Smearing bounds for a quantum plasma of two species

Point charges Z fill space on a rigid background of charge density −3/(4πr_s³), with Coulomb forces, in Hartree units. We bound the ground-state energy per particle, ε, at r_s = 0.03, 0.2, 1.5 and 8.

Species | Fixed share | Z | Mass | Statistics
A | 0.2 | 1 | 1 | Bose
B | 0.8 | 4 | 8 | Fermi, one flavour

Bounds are rounded outwards (lower ones down, upper ones up) unless marked ≈, and each species' trial energy is rounded up. Gaps come from the printed numbers.

Following Lieb and Narnhofer, smear each charge over a radius R, with a share Q(y) of it within yR. By Newton's theorem that lowers the repulsion, and with the self-energies Z²α/R added the electrostatic energy is positive. Here α = (1 + ∫₀¹Q²/y² dy)/2. The background costs ZβR²/(2r_s³) more, with β = ∫₀¹y² dQ. The best R = r_s∛(Zα/β) bounds the potential energy by −cZ^(5/3)/r_s, where c = (3/2)∛(α²β).

(a) The density ∝ (1 + y³)(1 − y²)/y² has Q = (4/3)y − (4/9)y³ + (1/3)y⁴ − (2/9)y⁶, so Q²/y² = 16/9 − (32/27)y² + (8/9)y³ + (16/81)y⁴ − (8/9)y⁵ + (1/9)y⁶ + (16/81)y⁷ − (4/27)y⁸ + (4/81)y¹⁰. Then 2α = 1 + 16/9 − 32/81 + 2/9 + 16/405 − 4/27 + 1/63 + 2/81 − 4/243 + 4/891 = 236216/93555, and β = 4/9 − 4/15 + 2/9 − 1/6 = 7/30. So ∛(α/β) = 1.756 and c ≤ 1.0787.

(b) The density ∝ y²(1 + y²)(1 − y³) has Q = (56/33)y⁵ + (40/33)y⁷ − (35/33)y⁸ − (28/33)y¹⁰, so Q²/y² = (3136/1089)y⁸ + (4480/1089)y¹⁰ − (3920/1089)y¹¹ + (1600/1089)y¹² − (5936/1089)y¹³ + (1225/1089)y¹⁴ − (2240/1089)y¹⁵ + (1960/1089)y¹⁶ + (784/1089)y¹⁸. Then 2α = 1 + 3136/9801 + 4480/11979 − 980/3267 + 1600/14157 − 424/1089 + 245/3267 − 140/1089 + 1960/18513 + 784/20691 = 546792880/452698389, and β = 40/33 + 280/297 − 28/33 − 70/99 = 178/297. So ∛(α/β) = 1.003 and c ≤ 0.9036.

(c) The density ∝ (1 + 3y)(1 − y⁶)/y has Q = (12/25)y² + (24/25)y³ − (3/25)y⁸ − (8/25)y⁹, so Q²/y² = (144/625)y² + (576/625)y³ + (576/625)y⁴ − (72/625)y⁸ − (336/625)y⁹ − (384/625)y¹⁰ + (9/625)y¹⁴ + (48/625)y¹⁵ + (64/625)y¹⁶. Then 2α = 1 + 48/625 + 144/625 + 576/3125 − 8/625 − 168/3125 − 384/6875 + 3/3125 + 3/625 + 64/10625 = 806957/584375, and β = 6/25 + 72/125 − 12/125 − 72/275 = 126/275. So ∛(α/β) = 1.146 and c ≤ 0.9034.

The uniform ball has α = β = 3/5 and c = 9/10, the best of these. Here ⟨Z^(5/3)⟩ = 0.2 + 0.8 × 10.07937 = 8.263496, which one radius for all would raise to ∛(⟨Z²⟩²⟨Z⟩) = ∛(13² × 3.4) = 8.313589. Ideal Fermi seas bound the kinetic energy by (0.8 × 0.08356291)/r_s² ≈ 0.06685033/r_s². From above, fermions take the best of a Fermi sea and a polarized determinant of Gaussians on a bcc lattice while bosons take a Bogoliubov state or a bcc crystal of Gaussians. The species are either mixed but independent, or apart in neutral domains, and the table has each one's energy per particle.

r_s | 0.03 | 0.2 | 1.5 | 8
ε ≥, uniform balls of one radius | −175.2 | −35.74 | −4.959 | −0.9343
ε ≥, (a) | −222.9 | −42.90 | −5.913 | −1.1132
ε ≥, (b) | −174.7 | −35.67 | −4.949 | −0.9324
ε ≥, (c) | −174.6 | −35.66 | −4.948 | −0.9322
ε ≥, uniform balls with R ∝ ∛Z | −173.7 | −35.52 | −4.929 | −0.9286
A mixed | −2.5 (Bogoliubov) | −0.52 (Bogoliubov) | −0.085 (Bogoliubov) | −0.0274 (crystal)
B mixed | −97.2 (sea) | −32.74 (crystal) | −5.337 (crystal) | −1.0606 (crystal)
ε ≤, mixed | −78.2 | −26.29 | −4.286 | −0.8539
A apart | −5.2 (Bogoliubov) | −1.16 (Bogoliubov) | −0.204 (Bogoliubov) | −0.0469 (crystal)
B apart | −97.2 (sea) | −33.29 (crystal) | −5.440 (crystal) | −1.0818 (crystal)
ε ≤, apart | −78.8 | −26.86 | −4.392 | −0.8748
best gap/(0.9⟨Z^(5/3)⟩/r_s) | 38% | 23% | 11% | 5.8%